Driven two-mode Jaynes–Cummings model with a Stark term: lowest level of a sector

A doublet (σz = ±1, σ₊ = σ₋† = |↑⟩⟨↓|) couples to untruncated oscillators a and b. In units of a's quantum,
H = a†a + b†b + 0.1σz + 0.25σz a†a + 0.1(abσ₊ + a†b†σ₋) + 0.5(σ₊ + σ₋).
Enclose the lowest energy E among the states that H connects to |0,0,↓⟩ (no quanta in a, none in b).

Bounds are rounded outwards (lower ones down, upper ones up). Gaps, misses and percentage errors come from the printed numbers.

abσ₊ annihilates |0,0,↓⟩, and σ₊ and a†b†σ₋ alternately generate |0,0,↓⟩, |0,0,↑⟩, |1,1,↓⟩, |1,1,↑⟩, |2,2,↓⟩, …. In this chain d(n) = ⟨n|H|n⟩ and β(n) = ⟨n−1|H|n⟩², counting sites from 0.
|j,j,↓⟩: d(2j) = j + j − 0.1 − 0.25j = 1.75j − 0.1, β(2j) = 0.01j².
|j,j,↑⟩: d(2j+1) = j + j + 0.1 + 0.25j = 2.25j + 0.1, β(2j+1) = 0.25.
Thus d = −0.1, 0.1, 1.65, 2.35, 3.4, 4.6, 5.15, 6.85, … and β = 0, 0.25, 0.01, 0.25, 0.04, 0.25, 0.09, 0.25, ….

For any weight q > 0, a link can lower the energy by at most qψ(n)² + (β/q)ψ(n−1)², by a completed square. So H ≥ diag R, with R(n) = d(n) − q(n) − β(n+1)/q(n+1) and q(0) = 0. The weights q(2j) = 1.6j and q(2j+1) = 0.625 give
R(2j) = 1.75j − 0.1 − 1.6j − 0.4 = 0.15j − 0.5,
R(2j+1) = 2.25j + 0.1 − 0.625 − 0.00625(j+1) = 2.24375j − 0.53125.
So R = −0.5, −0.53125, −0.35, 1.7125, −0.2, … and E ≥ R(1) = −0.53125.

Now keep sites 0 to 3 exact. For the tail, q(2j) = 1.6j and q(2j+1) = 2.5 give
R(2j) = 1.75j − 0.1 − 1.6j − 0.1 = 0.15j − 0.2,
R(2j+1) = 2.25j + 0.1 − 2.5 − 0.00625(j+1) = 2.24375j − 2.40625.
Beyond site 3, R(n) ≥ R(4) = 0.1 ≥ x = −0.513, so there the pivots of H − x, eliminated inwards by p(n) = d(n) − x − β(n+1)/p(n+1), are at least q(n). From q(4) = 3.2, rounding down:
p(3): 2.863 − 0.04/3.2 → 2.85
p(2): 2.163 − 0.25/2.85 → 2.075
p(1): 0.613 − 0.01/2.075 → 0.608
p(0): 0.413 − 0.25/0.608 → 0.001
All are positive, so E ≥ −0.513. The state ψ = (20, −16, 1) has Σψ² = 657 and Σdψ² = −40 + 25.6 + 1.65 = −12.75, and the links subtract 2(320√0.25 + 16√0.01) ≥ 323.2, so ⟨H⟩ ≤ (−12.75 − 323.2)/657 ≤ −0.511.

The coupling lowers the level by S = d(0) − E ≈ 0.412. Each row is a separate certificate, whose pivots keep more digits than the worked ones.
last site kept | lower (pivots) | upper (chain cut there) | gap/S | time
1 | −0.5125 | −0.5099 | 0.0063 | 2 ms
2 | −0.511857 | −0.511766 | 2.2e-4 | 3 ms
3 | −0.51184535 | −0.51184498 | 9.0e-7 | 3 ms
4 | −0.5118452824 | −0.5118452746 | 1.9e-8 | 2 ms

The bound −0.53125 misses by 4.7% of S, of which 97.1% is ⟨R⟩ − R(1) and 2.9% the dropped squares. Uncertified, ⟨a†a⟩ ≈ 9.68e-4, ⟨b†b⟩ ≈ 9.68e-4 and ⟨σz⟩ ≈ −0.192.

Second-order perturbation theory about site 0 gives −0.1 − 0.25/0.2 ≈ −1.350, which is too low by 203% of S. Fourth order adds (0.25/0.2²)(0.25/0.2 − 0.01/1.75) ≈ 7.777, and the sum, 6.427, is too high by 1684% of S.

With the couplings scaled by λ, new round weights, and the miss and S taken from each row's upper bound:
λ | bound from the least R | E | its miss/S
0.25 | −0.16250 | [−0.16015, −0.16014] | 3.9%
0.5 | −0.3500 | [−0.2697, −0.2696] | 47%
1.5 | −0.8150 | [−0.7611, −0.7610] | 8.2%
2 | −1.1000 | [−1.0127, −1.0126] | 9.6%
3 | −1.6000 | [−1.5198, −1.5197] | 5.7%